Band bottom of a tetragonal array of dots and antidots with space group P4mm

A particle in the infinite continuum has H = −∇²/(4π²) + V. The cell is spanned by perpendicular vectors of lengths 1, 1 and 1.25. With centres in fractional coordinates, V = −1.5 in a cube of side 0.26 (parallel to the axes) centred at (1/2, 1/2, 1/2); V = 1.5 in cubes of side 0.18 (parallel to the axes) centred at (1/4, 1/4, 3/4), (1/4, 3/4, 3/4), (3/4, 1/4, 3/4) and (3/4, 3/4, 3/4); and V = 0 elsewhere. Bound its least energy E₀.

Bounds are rounded outwards (lower ones down, upper ones up), and each term in a sum's upper bound is rounded up. Percentage widths come from the printed numbers.

The cubes fill f = 0.26³/1.25 ≈ 0.0140608 and 4×0.18³/1.25 ≈ 0.0186624 of the cell. So ⟨V⟩ ≈ 0.006902, its variance is σ² ≈ 0.0735796, and −1.5 ≤ E₀ ≤ 0.0070. Wave vectors are listed in the reciprocal basis, so exp(2πi G·r) is periodic for integers G = (h, j, l), and |G|² = h² + j² + 0.64l². The ground state is periodic, and every wave but the constant has kinetic energy t = |G|² ≥ 0.64. Temple's bound fails, since 0.64 − 1.5 doesn't exceed ⟨V⟩. Capping all those t at 0.64 lowers H to 0.64 + V minus 0.64 times the projector on the constant. So E is a lower bound if 0.64 + V − E is positive, with harmonic mean at least 0.64. At E = −0.8754 that mean is 1/(0.0140608/0.0154 + 0.0186624/3.0154 + 0.9672768/1.5154) ≈ 0.64204.

The Fourier coefficients are V(G) = Σ V f F S, where F is the product of sin x/x at x = π × side × each Cartesian component of G, and S is the mean of exp(−2πi G·r) over the centres. Let w sum |V(G)|² over a set of equivalent G, so that by Parseval the w total σ². Off the constant, H ≥ t − 1.5, so by the Schur complement any E below −0.86 with Σ w/(t − 1.5 − E) ≤ ⟨V⟩ − E is a lower bound. Try E = −0.8627, with F and w calculated from unrounded values:

G | count | t | F | S | w | w/(t − 0.6373) ≤
(0, 0, 1) | 2 | 0.64 | 0.930, 0.966 | −1, i | 0.0022333 | 0.82715
(1, 0, 0) | 4 | 1 | 0.892, 0.948 | −1, 0 | 0.001417 | 0.00391
(1, 0, 1) | 8 | 1.64 | 0.830, 0.916 | 1, 0 | 0.002453 | 0.00245
(1, 1, 0) | 4 | 2 | 0.796, 0.898 | 1, 0 | 0.001129 | 0.00083
(0, 0, 2) | 2 | 2.56 | 0.739, 0.869 | 1, −1 | 0.003185 | 0.00166
(1, 1, 1) | 8 | 2.64 | 0.741, 0.868 | −1, 0 | 0.001954 | 0.00098
(1, 0, 2) | 8 | 3.56 | 0.659, 0.823 | −1, 0 | 0.001547 | 0.00053
(2, 0, 0) | 4 | 4 | 0.611, 0.800 | 1, −1 | 0.0049791 | 0.00149

The remaining 0.05468, or 74% of σ², has t ≥ 4.56 and adds at most 0.01394. The total, 0.85294, is under ⟨V⟩ − E ≥ 0.86960, so E₀ ≥ −0.8627, which beats −0.8754.

Now keep all waves below t = Λ, and write [g] for a function's matrix in them. Schur's bound subtracts ([V²] − [V]²)/(Λ − 1.5 − E) from [V]. Capping the kinetic energy at Λ replaces [V] by [1/(Λ + V − E)]⁻¹ − Λ + E, since a positive g is at least [1/g]⁻¹. Either way, E is a lower bound if t plus that matrix has no eigenvalue below E.

waves | Λ | Ritz (upper) | Schur | capped | width/(⟨V⟩ − E₀) | time
1 | 0.640 | 0.01 | −0.94 | −0.88 | 4609% | 7 ms
19 | 2.56 | −0.001 | −0.084 | −0.049 | 249% | 8 ms
41 | 4.56 | −0.006 | −0.030 | −0.024 | 93% | 12 ms
139 | 9.64 | −0.0106 | −0.0166 | −0.0157 | 26% | 72 ms
399 | 18.2 | −0.0121 | −0.0140 | −0.0139 | 9.3% | 0.8 s
1011 | 33.4 | −0.01241 | −0.01315 | −0.01312 | 3.7% | 10 s

So −0.01312 ≤ E₀ ≤ −0.01241. The table's percentages take ⟨V⟩ − E₀ as 0.019312. From 139 waves on, the width falls about as Λ^−1.6. The Ritz state has kinetic energy 0.027, and 3.8% and 1.2% of its weight in the two sets of cubes, which fill 1.4% and 1.9%.

Second-order perturbation theory has Σw/t ≈ 0.003490 + 0.001417 + 0.001496 + 0.000565 + 0.001244 + 0.000740 + 0.000435 + 0.001245, plus at most 0.01200. Its energy, in [−0.0158, −0.0037], isn't placed on either side of E₀ by these bounds.

At other strengths:

V scaled by | ⟨V⟩ | capped, one wave | E₀ from 399 waves
−1 | −0.0069 | −0.8803 | [−0.0223, −0.0204]
0.25 | 0.0017 | −0.0080 | [0.00068, 0.00078]
1 | 0.0069 | −0.8754 | [−0.0139, −0.0121]
4 | 0.0276 | −5.3701 | [−1.62, −1.45]